Casimir bounds for Ni₉ as a ring of 9

All 9 sites are Ni²⁺ (s = 1). H = Σ J Sᵢ·Sⱼ over 9 bonds (model values, cm⁻¹):
J = 8 on 1–2, 1–9, 2–3, 3–4, 4–5, 5–6, 6–7, 7–8, 8–9
Bound E₀, the lowest of its 19,683 energies, by splitting H into solvable pieces.

Bounds are rounded outwards (lower ones down, upper ones up). Gaps, the slack and its shares come from the printed numbers.

If H is a sum of pieces, E₀ is at least the sum of their lowest eigenvalues. S(A) sums the spins on the sites A, so S(A)² = Σ s(s+1) + 2Σ Sᵢ·Sⱼ. Two such spins of sizes a and b, coupled to c (written a ⊗ b → c), have S(A)·S(B) = [c(c+1) − a(a+1) − b(b+1)]/2. Images are under the 18 symmetries generated by (2 9)(3 8)(4 7)(5 6) and (1 2 3 4 5 6 7 8 9).

Minimizing each bond, E₀ ≥ −9×8×1×(1 + 1) = −144. That would need S₁·S(2,9) = −2×2 = −4, below its minimum −3.

A star is a site with some of its neighbours. A linear program shares the couplings among stars:
  4 S₁·S(2,9) ≥ −4×1×(2 + 1) = −12 [9 images]
Pairs in several pieces get their full J: 2×4 = 8 on 1–2 (and pairs equivalent by symmetry). So E₀ ≥ −9×12 = −108.

S(A)², S(B)² and S(A)·S(B) commute, so mixed pieces are solvable too, bonded or not:
  −(4/31) S(1,3)·S(5,6,7,8) + (4/31) S(5,6,7,8)² is least at 2 ⊗ 1 → 3: −(4/31)×2 + (4/31)×2 = 0 [9 images]
  (112/31) S₁·S(2,9) + (28/31) S(2,9)² is least at 1 ⊗ 2 → 1: (112/31)×(−3) + (28/31)×6 = −168/31 [9 images]
  −(32/31) S₁·S(3,8) + (8/31) S(3,8)² is least at 1 ⊗ 2 → 3: −(32/31)×2 + (8/31)×6 = −16/31 [9 images]
Pairs in several pieces get their full J: 2×112/31 + 3×8/31 = 8 on 1–2; 56/31 + 2×8/31 − 2×4/31 − 2×32/31 = 0 on 1–3; 8/31 − 2×4/31 = 0 on 1–4; 16/31 − 4×4/31 = 0 on 1–5 (and pairs equivalent by symmetry). Subtract the squares' s(s+1) terms, (792/31)×2 = 1584/31. So E₀ ≥ −9×168/31 − 9×16/31 − 1584/31 = −3240/31.

Any state's mean energy bounds E₀ from above. A collinear state with 2, 4, 6, 8 down frustrates 1–9 and gives −8×8 + 8 = −56. In a coupled state Sᵢ acts as gᵢS(A) (projection theorem), with g = 1 at first. Joining A to B adds the energy K times the product S(A)·S(B), where K = Σ J gᵢgⱼ over the bonds between them:
  Align S(1,8) to 2: g = 1/2.
  Align S(2,4) to 2: g = 1/2.
  Align S(5,7) to 2: g = 1/2.
  S(5,7) with S₆, 2 ⊗ 1 → 1: product (2 − 6 − 2)/2 = −3, K = 2×8×(1/2) = 8, energy −24; g scales by (6 − 3)/2 = 3/2 and −1/2.
  S(1,8) with S₉, 2 ⊗ 1 → 1: product (2 − 6 − 2)/2 = −3, K = 2×8×(1/2) = 8, energy −24; g scales by (6 − 3)/2 = 3/2 and −1/2.
  S(1,8,9) with S(5,6,7), 1 ⊗ 1 → 1: product (2 − 2 − 2)/2 = −1, K = 8×(3/4)×(3/4) = 4.5, energy −4.5; g scales by 1/2 and 1/2.
  S(2,4) with S₃, 2 ⊗ 1 → 1: product (2 − 6 − 2)/2 = −3, K = 2×8×(1/2) = 8, energy −24; g scales by (6 − 3)/2 = 3/2 and −1/2.
  S(1,5…9) with S(2,3,4), 1 ⊗ 1 → 0: product (0 − 2 − 2)/2 = −2, K = 2×8×(3/8)×(3/4) = 4.5, energy −9.
So E₀ ≤ −3×24 − 4.5 − 9 = −85.5, with S = 0.

method | certified E₀ | relative gap to −99.840
9 bonds | ≥ −144.000 | 44%
+ 9 stars | ≥ −108.000 | 8.2%
27 pieces as above | ≥ −104.517 | 4.7%
SDP, ⟨O†O⟩ ≥ 0 for O linear in the spins (4 moments, <0.1 s) | ≥ −135.316 | 36%
SDP, O quadratic (54 moments, <0.1 s) | ≥ −100.856 | 1.0%
collinear | ≤ −56.000 | 44%
coupled | ≤ −85.500 | 14%
diagonalization (blocks ≤ 750, 0.3 s) | −99.841 to −99.840 | 0

Uncertified ⟨Sᵢ·Sⱼ⟩, averaged over images, in the ground state (coupled state in brackets): −1.387 (−1.188) on 1–2. The last split's slack, −99.84 + 104.517 = 4.677, divides among its pieces by how far their means in that state (from unrounded correlations) exceed their minima:
piece | mean | minimum | share with images
−(32/31) S₁·S(3,8) + (8/31) S(3,8)² | −0.27 | −16/31 | 47%
(112/31) S₁·S(2,9) + (28/31) S(2,9)² | −5.215 | −168/31 | 39%
−(4/31) S(1,3)·S(5,6,7,8) + (4/31) S(5,6,7,8)² | 0.070 | 0 | 13%
Rounding makes the shares total 99%.

Diagonalization finds S = 0 for the ground state. It puts other total spins, led by 1, above −93.679, so at least 6.161 cm⁻¹ higher.